A one-dimensional complex A₅B with contact forces

The real line holds five bosons A of mass 1 and charge −1 and one particle B of mass 1 and charge 6. H = Σpᵢ²/2mᵢ + Σgᵢⱼδ(xᵢ − xⱼ) over 15 pairs (ħ = 1), with the charges' products g(AA) = 1 and g(AB) = −6. Is A₅B stable, and where is the bottom E of its spectrum?

Decimal bounds are rounded outwards (lower ones down, upper ones up). Percentages come from the printed bounds.

A pair of reduced mass μ has the cusp exp(−κ|x|), with κ = −μg: κ(AA) = −1 × 1/2 = −1/2 and κ(AB) = 6 × 1/2 = 3. So AB is bound at −½ × 3 × 6 = −9.

Hall–Post: the internal kinetic energy is the sum of the pairs' relative ones with weights (mᵢ + mⱼ)/6, and each weight divides that pair's energy. Dropping the AA repulsion leaves E ≥ −5 × 9/(1/3) = −135.

Barta: E is at least the least Hψ/ψ of any positive ψ. The product ψ of the 15 cusps cancels every δ, and decays in each gap at the rate a = Σκ of the pairs spanning it. With vᵢ = −∂ᵢ ln ψ/mᵢ, the three orderings up to reflection have
ordering | a | v | Hψ/ψ = −Σ½mv² | probability
AAAAAB | 1, 3, 6, 10, 15 | −1, −2, −3, −4, −5, 15 | −1/2 − 2 − 9/2 − 8 − 25/2 − 225/2 = −140 | 1/66
AAAABA | 1, 3, 6, 10, 1 | −1, −2, −3, −4, 9, 1 | −1/2 − 2 − 9/2 − 8 − 81/2 − 1/2 = −56 | 5/22
AAABAA | 1, 3, 6, 3, 1 | −1, −2, −3, 3, 2, 1 | −1/2 − 2 − 9/2 − 9/2 − 2 − 1/2 = −14 | 25/33
The least value, in AAAAAB, proves E ≥ −140. The probabilities go as 1/Πa, and averaging gives E ≤ −280/11 ≤ −25.4545.

The v need not be a gradient. Squaring ∂ᵢ + mᵢvᵢ proves E ≥ −max Σ½mv² whenever the separation speeds of two neighbours, before and after their exchange, add up to at least −2g: −2 for AA and 12 for AB. The optimum rounds to this, with v reversed and negated in mirror images.
ordering | v | Σ½mv²
AAAAAB | 0, −0.44, −1.44, −2.44, −3.44, 7.76 | 40.136
AAAABA | −1, −2, −3, −4, 4.6, 5.4 | 40.16
AAABAA | −2.47, −3.47, −4.47, 1.53, 4.93, 3.93 | 40.1067
In AAABAA, for instance, AA has 2 × (−1) = −2, AB has 6 + 6 = 12 with AABAAA and BA has 3.4 + 8.6 = 12 with AAAABA. Hence E ≥ −40.16.

For an upper bound, let the rate in a gap depend freely on the two groups that it separates: a = 2.7 for A–A₄B, 10.8 for B–A₅, 5.6 for A₂–A₃B, 9.7 for AB–A₄ and 8 for A₃–A₂B.
ordering | probability, rounded to sum to 1 | v | Σ½mv² | contacts Σga
AAAAAB | 0.0838 | −2.7, −2.9, −2.4, −1.7, −1.1, 10.8 | 71.10 | 2.7 + 5.6 + 8 + 9.7 − 64.8 = −38.8
AAAABA | 0.3353 | −2.7, −2.9, −2.4, −1.7, 7, 2.7 | 40.32 | 2.7 + 5.6 + 8 − 58.2 − 16.2 = −58.1
AAABAA | 0.5809 | −2.7, −2.9, −2.4, 2.4, 2.9, 2.7 | 21.46 | 2.7 + 5.6 − 48 − 33.6 + 2.7 = −70.6
The unrounded entries give E ≤ −31.7967, and sums of 3, 8 and 24 such functions, which lack in–out correlation between identical particles, give −31.9682, −32.2657 and −32.4060 (0.70 s).

Against E ≤ −32.4060, relative gaps are 317% for Hall–Post, 332% for Barta and 24% for the unrounded v, whose bound is −40.1328 (9 ms). Dropping the AA repulsion lowers that to −54.092.

The same bound on the fragments gives thresholds of at least −33.5323 for A + A₄B, at least −26.1034 for A₂ + A₃B, at least −17.8769 for A₃ + A₂B, −9 for AB + A₄ and 0 for B + A₅. The upper bound is not below the value for A + A₄B, so stability is left open.